Bounds on the magnetization curve of the spin-1/2 Heisenberg antiferromagnet on the simple cubic lattice with third-neighbour bonds, J = (1, 2/3)

Spins 1/2 sit on the infinite simple cubic lattice with third-neighbour bonds. Its 3D cell has one site (A), and A(1,0,0) is A shifted by (1,0,0) cells. Each cell's seven bonds form two symmetry classes:
class 1, J₁ = 1: A–A(1,0,0), A–A(0,1,0), A–A(0,0,1) (first neighbours, making a connected net)
class 2, J₂ = 2/3: A–A(1,1,1), A–A(1,1,−1), A–A(1,−1,1), A–A(1,−1,−1) (third neighbours, making separate nets)
H = Σ J Sᵢ·Sⱼ − h Σ Sᶻᵢ counts each bond once, with ħ = 1. Bound the ground-state energy per site e at every h ≥ 0, and the field h* at which all spins become polarized.

Decimal bounds and ranges are rounded outwards (lower ends down, upper ends up). Gaps and the trial energy's size come from the rounded bounds.

Let c₁, c₂ be the mean of ⟨S·S⟩ over each class, and m that of ⟨Sᶻ⟩. Then e = 3c₁ + (8/3)c₂ − hm. A piece with total spin T has Tᶻ ≤ T, so any rising line under its levels, plotted against T, is an operator inequality in Tᶻ. Averaged over the piece's symmetry copies, it holds for these means in any state. S₁, S₂, … are a piece's spins as listed, and a sum of spins shares its letter with its quantum number.

The bond A–A(1,0,0) has levels −3/4, 1/4 at T = 0, 1, so c₁ ≥ max[−3/4, 2m − 3/4].
The bond A–A(1,1,1) likewise gives c₂ ≥ max[−3/4, 2m − 3/4].
(a) On the complete bipartite graph of 3 + 3 sites {A, A(2,0,0), A(1,1,0), A(1,0,0), A(1,1,1), A(1,1,−1)}, K = S₁+S₂+S₃, L = S₄+S₅+S₆ and T = K+L give K·L = (1/2)T(T+1) − (1/2)L(L+1) − (1/2)K(K+1). Its lowest level for each T is −15/4, −11/4, −3/4, 9/4 at T = 0, 1, 2, 3, and Tᶻ averages to 6m. So
  5c₁ + 4c₂ ≥ max[−15/4, 6m − 15/4, 12m − 19/4, 18m − 27/4].

Minimizing e under these, with c₁ ≤ 1/4, c₂ ≤ 1/4 and |m| ≤ 1/2, gives a broken line:
h | optimal c₁, c₂ | optimal m | e ≥
0 to 62/15 | −3/20, −3/4 | 0 | −49/20
62/15 to 116/15 | −13/60, −5/12 | 1/6 | −317/180 − (1/6)h
116/15 to 34/3 | −1/12, −1/12 | 1/3 | −17/36 − (1/3)h
above 34/3 | 1/4, 1/4 | 1/2 | 17/12 − (1/2)h
As e is concave in h, and its slope is at least −1/2, only the corners need proof, each by a positive combination of the inequalities:
  h = 0: e = (4/15)c₂ + (3/5)(5c₁ + 4c₂) ≥ −1/5 − 9/4 = −49/20
  h = 62/15: e = (4/15)(c₂ − 2m) + (3/5)(5c₁ + 4c₂ − 6m) ≥ −1/5 − 9/4 = −49/20
  h = 116/15: e = (4/15)(c₂ − 2m) + (3/5)(5c₁ + 4c₂ − 12m) ≥ −1/5 − 57/20 = −61/20
  h = 34/3: e = 3(c₁ − 2m) + (8/3)(c₂ − 2m) ≥ −9/4 − 2 = −17/4

Trial states give upper bounds. In the cone state the spins have an azimuth advancing by 180°, 180° and 180° per cell along the axes, and one polar angle θ. So e ≤ −(17/12) sin²θ + (17/12) cos²θ − (1/2)h cos θ, which is least at cos θ = (3/34)h, up to 1.
State 1 has all spins up: c₁ = 1/4, c₂ = 1/4 and m = 1/2, so e ≤ 17/12 − (1/2)h.

The pieces are added one at a time below. Gaps are relative to 1.416, the size of the trial energy at h = 0. The last column is what the inequalities allow once e is at most the trial energy, before that is rounded.
h | e ≥ from bonds | with (a) | e ≤ | gap | m over its saturated value
0 | −4.250 | −2.450 | −1.416 (cone) | 73% | ≤ 0.43
2 | −4.250 | −2.450 | −1.504 (cone) | 67% | ≤ 0.54
4 | −4.250 | −2.450 | −1.769 (cone) | 48% | ≤ 0.68
6 | −4.250 | −2.762 | −2.210 (cone) | 39% | ≤ 0.77
8 | −4.250 | −3.139 | −2.828 (cone) | 22% | 0.19 to 0.86
10 | −4.250 | −3.806 | −3.622 (cone) | 13% | 0.50 to 0.95

Above h = 34/3 the lower bound equals the polarized state's energy, so h* ≤ 34/3 < 11.334. The cone is lower than that state up to h = 34/3. So h* = 34/3 exactly.